Electrons at fillings 1/7, 1/3 and 1/2 of the n = 3 Landau level, in a square quantum well

Spin-polarized electrons on the infinite plane are confined to the n = 3 Landau level, with ν particles per flux quantum. Lengths are in magnetic lengths ℓ, and energies in e²/ℓ. The heights z and z′ are averaged over the lowest subband of a well of width 6, with density ∝ sin²(πz/6). The pair potential is v(r) = ⟨1/√(r² + (z − z′)²)⟩, with transform v̂(k) = (2π/k)⟨exp(−k|z − z′|)⟩. The level's form factor is F = 1 − (3/2)x + (3/8)x² − (1/48)x³, with x = k². We bound ε, the least interaction energy per particle less the uniform mean field, in this projected model.

Bounds are rounded outwards: lower ones and their terms down, and upper ones (the trial states' energies) up. Gaps and percentages come from the printed numbers.

The guiding centres Rⱼ have a structure factor s = ⟨|Σⱼ exp(ik·Rⱼ)|²⟩/N ≥ 0, averaged over angles and without the mean density's peak. Write x = k² and [f] = ∫s f exp(−x/2) dx. A particle has on average aₘ = 2ν − 2(−1)ᵐ + [Lₘ] ≥ 0 partners of relative angular momentum m, with Laguerre's Lₘ(x). The statistics make aₘ = 0 for even m. With U = (1 − (3/2)x + (3/8)x² − (1/48)x³)² v̂/(4π), ε = ε₀ + [U]/2, where ε₀ = −½∫U exp(−x/2) dx = −0.19237, rounded down. Since s ≥ 0, any W ≤ U has [W] ≤ [U]. A certificate is a W whose moment the constraints bound from below. Interval arithmetic proves each inequality for all x > 0.

Those are the pair constraints. For three-fermion operators O, ⟨O†O + OO†⟩ ≥ 0 gives matrix conditions on the same unknowns. T2 is for a pair with odd m and a hole with angular momentum j about it, up to some m + j. Its diagonal is aₘ/4 + [ψ] ≥ 1, where ψ = 2(i!/(i + l)!) xˡ Lᵢ⁽ˡ⁾(x)² exp(−x/2), i = min(m, j) and l = |m − j|. T1 is for three particles, up to some total angular momentum, and starts with 3a₁ + a₃ ≥ 16 − 16/(3ν).

ν = 1/7.
W = 0.015L₀ + 0.0041L₂ + 0.0029L₃ + 0.0066L₄ + 0.0062L₅ + 0.0085L₆ + 0.0032L₇ = 0.0465 − 0.1477x + 0.3091x²/2 − 0.3733x³/6 + 0.2771x⁴/24 − 0.1244x⁵/120 + 0.0309x⁶/720 − 0.0032x⁷/5040 ≤ U

x | 0.5 | 0.8 | 2 | 3.9 | 7 | 9.6 | 15
U | 0.04062 | 0.00021 | 0.04845 | 0.00865 | 0.1019 | 0.1871 | 0.9009
W | 0.00420 | −0.00020 | 0.02579 | 0.00858 | 0.06974 | 0.1860 | 0.2781

So [W] = 0.0438 − 0.093ν + 0.0029a₃ + 0.0062a₅ + 0.0032a₇, and ε ≥ −0.19237 + 0.01525 = −0.17712.

ν = 1/3.
W = 0.0066L₀ + 0.0045L₂ + 0.0025L₄ + 0.0016L₅ + 0.0054L₆ + 0.0015L₇ = 0.0221 − 0.0699x + 0.148x²/2 − 0.1865x³/6 + 0.144x⁴/24 − 0.0655x⁵/120 + 0.0159x⁶/720 − 0.0015x⁷/5040 ≤ U

x | 0.5 | 0.8 | 2 | 4.9 | 7 | 10.9 | 15
U | 0.04062 | 0.00021 | 0.04845 | 0.00197 | 0.1019 | 0.1100 | 0.9009
W | 0.00212 | −0.00009 | 0.00954 | 0.00192 | 0.08238 | 0.1054 | 0.6671

So [W] = 0.0318 − 0.0442ν + 0.0016a₅ + 0.0015a₇, and ε ≥ −0.19237 + 0.00853 = −0.18384.

ν = 1/2. Use T2 for m = 5 and j = 1, with ψ = (1/60)x⁴(5 − x)² exp(−x/2). The optimum with pair constraints alone violates it, with a₅/4 + [ψ] = 0.382.
W = 0.0046L₀ + 0.0034L₂ + 0.0018L₄ + 0.00055L₅ + 0.0047L₆ + 0.0011L₇ + 0.0022ψ = 0.01615 − 0.05265x + 0.1133x²/2 − 0.1452x³/6 + 0.11355x⁴/24 − 0.05185x⁵/120 + 0.0124x⁶/720 − 0.0011x⁷/5040 + 0.0022ψ ≤ U

x | 0.5 | 0.8 | 2 | 4.8 | 7 | 11.3 | 15
U | 0.04062 | 0.00021 | 0.04845 | 0.00090 | 0.1019 | 0.07534 | 0.9009
W | 0.00128 | −0.00013 | 0.00874 | 0.00079 | 0.07763 | 0.07461 | 0.6877

So [W] = 0.0279 − 0.0323ν + 0.0011a₇ + 0.0022(a₅/4 + [ψ] − 1), and ε ≥ −0.19237 + 0.00587 = −0.18650.

Upper bounds come from Hartree–Fock states. Uniform occupation gives νε₀, and each density wave adds its direct energy less its exchange.

State | ν = 1/7 | ν = 1/3 | ν = 1/2
uniform occupation | −0.0274 | −0.0641 | −0.0961
stripes | −0.1441 (period 7.4) | −0.1659 (period 7.1) | −0.1742 (period 7.2)
triangular Wigner crystal | −0.1609 | −0.1588 | −0.1696
triangular crystal of 2-particle bubbles | −0.1509 | −0.1651 | −0.1663
triangular crystal of 3-particle bubbles | −0.1155 | −0.1712 | −0.1709
triangular crystal of 4-particle bubbles | – | −0.1669 | −0.1740
triangular crystal of 5-particle bubbles | – | −0.1550 | −0.1735

Optimized lower bounds follow, first from the pair constraints up to a given m, and last with one group of them left out.

Constraints | ν = 1/7 | ν = 1/3 | ν = 1/2 | Time
s ≥ 0 alone | −0.1924 | −0.1924 | −0.1924 | –
m ≤ 1 | −0.1924 | −0.1924 | −0.1924 | 0.04 s
m ≤ 3 | −0.1924 | −0.1924 | −0.1924 | 0.05 s
m ≤ 5 | −0.1924 | −0.1924 | −0.1924 | 0.05 s
m ≤ 7 | −0.1770 | −0.1837 | −0.1871 | 0.07 s
m ≤ 11 | −0.1711 | −0.1831 | −0.1870 | 0.1 s
m ≤ 15 | −0.1709 | −0.1830 | −0.1870 | 0.3 s
m ≤ 19 | −0.1709 | −0.1830 | −0.1870 | 0.2 s
pairs and T1 to 15 | −0.1709 | −0.1830 | −0.1837 | 0.2 s
pairs and T2 to 4 | −0.1709 | −0.1828 | −0.1870 | 0.2 s
pairs and T2 to 10 | −0.1709 | −0.1804 | −0.1836 | 0.4 s
pairs and T1 to 15 and T2 to 16 | −0.1707 | −0.1798 | −0.1828 | 1.7 s
m ≤ 19 without the statistics' zeros | −0.1709 | −0.1832 | −0.1871 | –
m ≤ 19 without aₘ ≥ 0 | −0.1832 | −0.1852 | −0.1870 | –

With gaps relative to the best trial state's gain over uniform occupation:
At ν = 1/7, −0.1707 ≤ ε ≤ −0.1609 (7.3%); T1 and T2 close 2.0% of the gap that pairs leave.
At ν = 1/3, −0.1798 ≤ ε ≤ −0.1712 (8.0%); T1 and T2 close 27% of the gap that pairs leave.
At ν = 1/2, −0.1828 ≤ ε ≤ −0.1742 (11%); T1 and T2 close 33% of the gap that pairs leave.

The first amplitudes at the relaxations' optima are uncertified, and 0 means under 0.0005.

m | 1 | 3 | 5 | 7
pseudopotential Vₘ | 0.280 | 0.248 | 0.224 | 0.198
ν = 1/7: aₘ with pair constraints | 0.12 | 0 | 0 | 0
with T1 and T2 | 0.13 | 0 | 0 | 0
in the best trial state | 0.0005 | 0.01 | 0.10 | 0.39
ν = 1/3: aₘ with pair constraints | 2.00 | 0.05 | 0 | 0
with T1 and T2 | 1.57 | 0.56 | 0.19 | 0.10
in the best trial state | 1.51 | 0.60 | 0.45 | 0.94
ν = 1/2: aₘ with pair constraints | 1.71 | 2.78 | 0.13 | 0
with T1 and T2 | 2.11 | 1.49 | 1.21 | 1.19
in the best trial state | 2.23 | 1.44 | 1.34 | 1.63